Five spins coupled to one boson mode

X and Z are Pauli matrices, a string is a product of them, and a annihilates a boson. Enclose the lowest eigenvalue E₀ of
  (a) H = −2Z₁Z₂ + Z₁Z₄ − 4X₁ − X₂ − 3X₃ − 2X₄ − 4X₅ + a†a + (a + a†)(Z₁ + Z₃ + Z₄ + 2Z₅)
  (b) H = −Z₁Z₂ − Z₁Z₄ − 4X₁ − 3X₂ − X₃ − 2X₄ − 2X₅ + 2a†a + (a + a†)(2Z₁ + Z₃ + 2Z₄ + Z₅)
  (c) H = Z₁Z₂ + Z₁Z₄ − 3X₁ − X₂ − 2X₃ − 4X₄ − 4X₅ + a†a + (a + a†)(2Z₁ + 2Z₃ + Z₄ + Z₅)

Bounds are rounded outwards (lower ones down, upper ones up). Percentages come from the rounded numbers as printed.

(a) A mode of frequency ω that couples to a spin operator Q has ωa†a + (a + a†)Q = ω(a + Q/ω)†(a + Q/ω) − Q²/ω. The first term is nonnegative, and is dropped. Here Q²/ω is
  (Z₁ + Z₃ + Z₄ + 2Z₅)²/1 = 7 + 2Z₁Z₃ + 2Z₁Z₄ + 4Z₁Z₅ + 2Z₃Z₄ + 4Z₃Z₅ + 4Z₄Z₅, for a
so H ≥ −7 + K, with K = −2Z₁Z₂ − Z₁Z₄ − 4X₁ − X₂ − 3X₃ − 2X₄ − 4X₅ − 2Z₁Z₃ − 4Z₁Z₅ − 2Z₃Z₄ − 4Z₃Z₅ − 4Z₄Z₅. On any set of mutually anticommuting strings P, Σ⟨P⟩² ≤ 1, because the operator Σ⟨P⟩P has the mean Σ⟨P⟩² and squares to that same number. These inequalities can be added with weights. The weighted sets
  1 × {Z₁Z₂, X₁}
  1 × {Z₁Z₂, X₂}
  2 × {X₁, Z₁Z₃}
  1 × {Z₁Z₄, X₁}
  2 × {X₃, Z₃Z₄}
  2 × {X₁, Z₁Z₅}
  2 × {X₅, Z₁Z₅}
  2 × {X₃, Z₃Z₅}
  2 × {X₅, Z₃Z₅}
  3 × {X₄, Z₄Z₅}
  1 × {X₅, Z₄Z₅}
add up to 2⟨Z₁Z₂⟩² + ⟨Z₁Z₄⟩² + 6⟨X₁⟩² + ⟨X₂⟩² + 4⟨X₃⟩² + 3⟨X₄⟩² + 5⟨X₅⟩² + 2⟨Z₁Z₃⟩² + 4⟨Z₁Z₅⟩² + 2⟨Z₃Z₄⟩² + 4⟨Z₃Z₅⟩² + 4⟨Z₄Z₅⟩² ≤ 19. By Cauchy–Schwarz, with each squared coupling divided by its coefficient in that sum,
  ⟨K⟩² ≤ 19·(4/2 + 1 + 16/6 + 1 + 9/4 + 4/3 + 16/5 + 4/2 + 16/4 + 4/2 + 16/4 + 16/4) = 11191/20,
so E₀ ≥ −30.6549.

For an upper bound, give the spins (⟨Z⟩, ⟨X⟩) = (0.96, 0.28), (0.8, 0.6), (0.96, 0.28), (0.96, 0.28), (0.96, 0.28), so that ⟨Q⟩ is 4.8 for a. A coherent state with a = −⟨Q⟩/ω adds −⟨Q⟩²/ω, and ⟨H⟩ = −2·0.96·0.8 + 0.96·0.96 − 4·0.28 − 0.6 − 3·0.28 − 2·0.28 − 4·0.28 − 23.04 = −27.8944.

Hence −30.6549 ≤ E₀ ≤ −27.8944, a gap of 9.9% of the trial energy's depth below the mean over all spin states with no bosons (at 0). Numerically (uncertified) E₀ ≈ −28.0621, so the lower bound has 94% of the slack.

(b) Here Q²/ω is
  (2Z₁ + Z₃ + 2Z₄ + Z₅)²/2 = 5 + 2Z₁Z₃ + 4Z₁Z₄ + 2Z₁Z₅ + 2Z₃Z₄ + Z₃Z₅ + 2Z₄Z₅, for a
so H ≥ −5 + K, with K = −Z₁Z₂ − 5Z₁Z₄ − 4X₁ − 3X₂ − X₃ − 2X₄ − 2X₅ − 2Z₁Z₃ − 2Z₁Z₅ − 2Z₃Z₄ − Z₃Z₅ − 2Z₄Z₅. The weighted sets
  3 × {Z₁Z₂, X₂}
  2 × {X₁, Z₁Z₃}
  4 × {Z₁Z₄, X₁}
  1 × {Z₁Z₄, X₄}
  2 × {X₃, Z₃Z₄}
  2 × {X₅, Z₁Z₅}
  1 × {X₅, Z₃Z₅}
  2 × {X₄, Z₄Z₅}
add up to 3⟨Z₁Z₂⟩² + 5⟨Z₁Z₄⟩² + 6⟨X₁⟩² + 3⟨X₂⟩² + 2⟨X₃⟩² + 3⟨X₄⟩² + 3⟨X₅⟩² + 2⟨Z₁Z₃⟩² + 2⟨Z₁Z₅⟩² + 2⟨Z₃Z₄⟩² + ⟨Z₃Z₅⟩² + 2⟨Z₄Z₅⟩² ≤ 17. By Cauchy–Schwarz,
  ⟨K⟩² ≤ 17·(1/3 + 25/5 + 16/6 + 9/3 + 1/2 + 4/3 + 4/3 + 4/2 + 4/2 + 4/2 + 1 + 4/2) = 2363/6,
so E₀ ≥ −24.8453.

For an upper bound, give the spins (⟨Z⟩, ⟨X⟩) = (−0.96, 0.28), (−0.28, 0.96), (−0.96, 0.28), (−0.96, 0.28), (−0.96, 0.28), so that ⟨Q⟩ is −5.76 for a. Then ⟨H⟩ = −(−0.96)·(−0.28) − (−0.96)·(−0.96) − 4·0.28 − 3·0.96 − 0.28 − 2·0.28 − 2·0.28 − 0.5·33.1776 = −23.1792.

Hence −24.8453 ≤ E₀ ≤ −23.1792, a gap of 7.2% of the trial energy's depth below the mean over all spin states with no bosons (at 0). Numerically E₀ ≈ −23.3569, so the lower bound has 89% of the slack.

(c) Here Q²/ω is
  (2Z₁ + 2Z₃ + Z₄ + Z₅)²/1 = 10 + 8Z₁Z₃ + 4Z₁Z₄ + 4Z₁Z₅ + 4Z₃Z₄ + 4Z₃Z₅ + 2Z₄Z₅, for a
so H ≥ −10 + K, with K = Z₁Z₂ − 3Z₁Z₄ − 3X₁ − X₂ − 2X₃ − 4X₄ − 4X₅ − 8Z₁Z₃ − 4Z₁Z₅ − 4Z₃Z₄ − 4Z₃Z₅ − 2Z₄Z₅. The weighted sets
  1 × {Z₁Z₂, X₂}
  6 × {X₁, Z₁Z₃}
  2 × {X₃, Z₁Z₃}
  3 × {Z₁Z₄, X₄}
  1 × {X₃, Z₃Z₄}
  3 × {X₄, Z₃Z₄}
  4 × {X₅, Z₁Z₅}
  4 × {X₅, Z₃Z₅}
  2 × {X₄, Z₄Z₅}
add up to ⟨Z₁Z₂⟩² + 3⟨Z₁Z₄⟩² + 6⟨X₁⟩² + ⟨X₂⟩² + 3⟨X₃⟩² + 8⟨X₄⟩² + 8⟨X₅⟩² + 8⟨Z₁Z₃⟩² + 4⟨Z₁Z₅⟩² + 4⟨Z₃Z₄⟩² + 4⟨Z₃Z₅⟩² + 2⟨Z₄Z₅⟩² ≤ 26. By Cauchy–Schwarz,
  ⟨K⟩² ≤ 26·(1 + 9/3 + 9/6 + 1 + 4/3 + 16/8 + 16/8 + 64/8 + 16/4 + 16/4 + 16/4 + 4/2) = 2639/3,
so E₀ ≥ −39.6592.

For an upper bound, give the spins (⟨Z⟩, ⟨X⟩) = (1, 0), (−0.6, 0.8), (1, 0), (0.96, 0.28), (0.96, 0.28), so that ⟨Q⟩ is 5.92 for a. Then ⟨H⟩ = −0.6 + 0.96 − 0.8 − 4·0.28 − 4·0.28 − 35.0464 = −37.7264.

Hence −39.6592 ≤ E₀ ≤ −37.7264, a gap of 5.1% of the trial energy's depth below the mean over all spin states with no bosons (at 0). Numerically E₀ ≈ −38.0703, so the lower bound has 82% of the slack.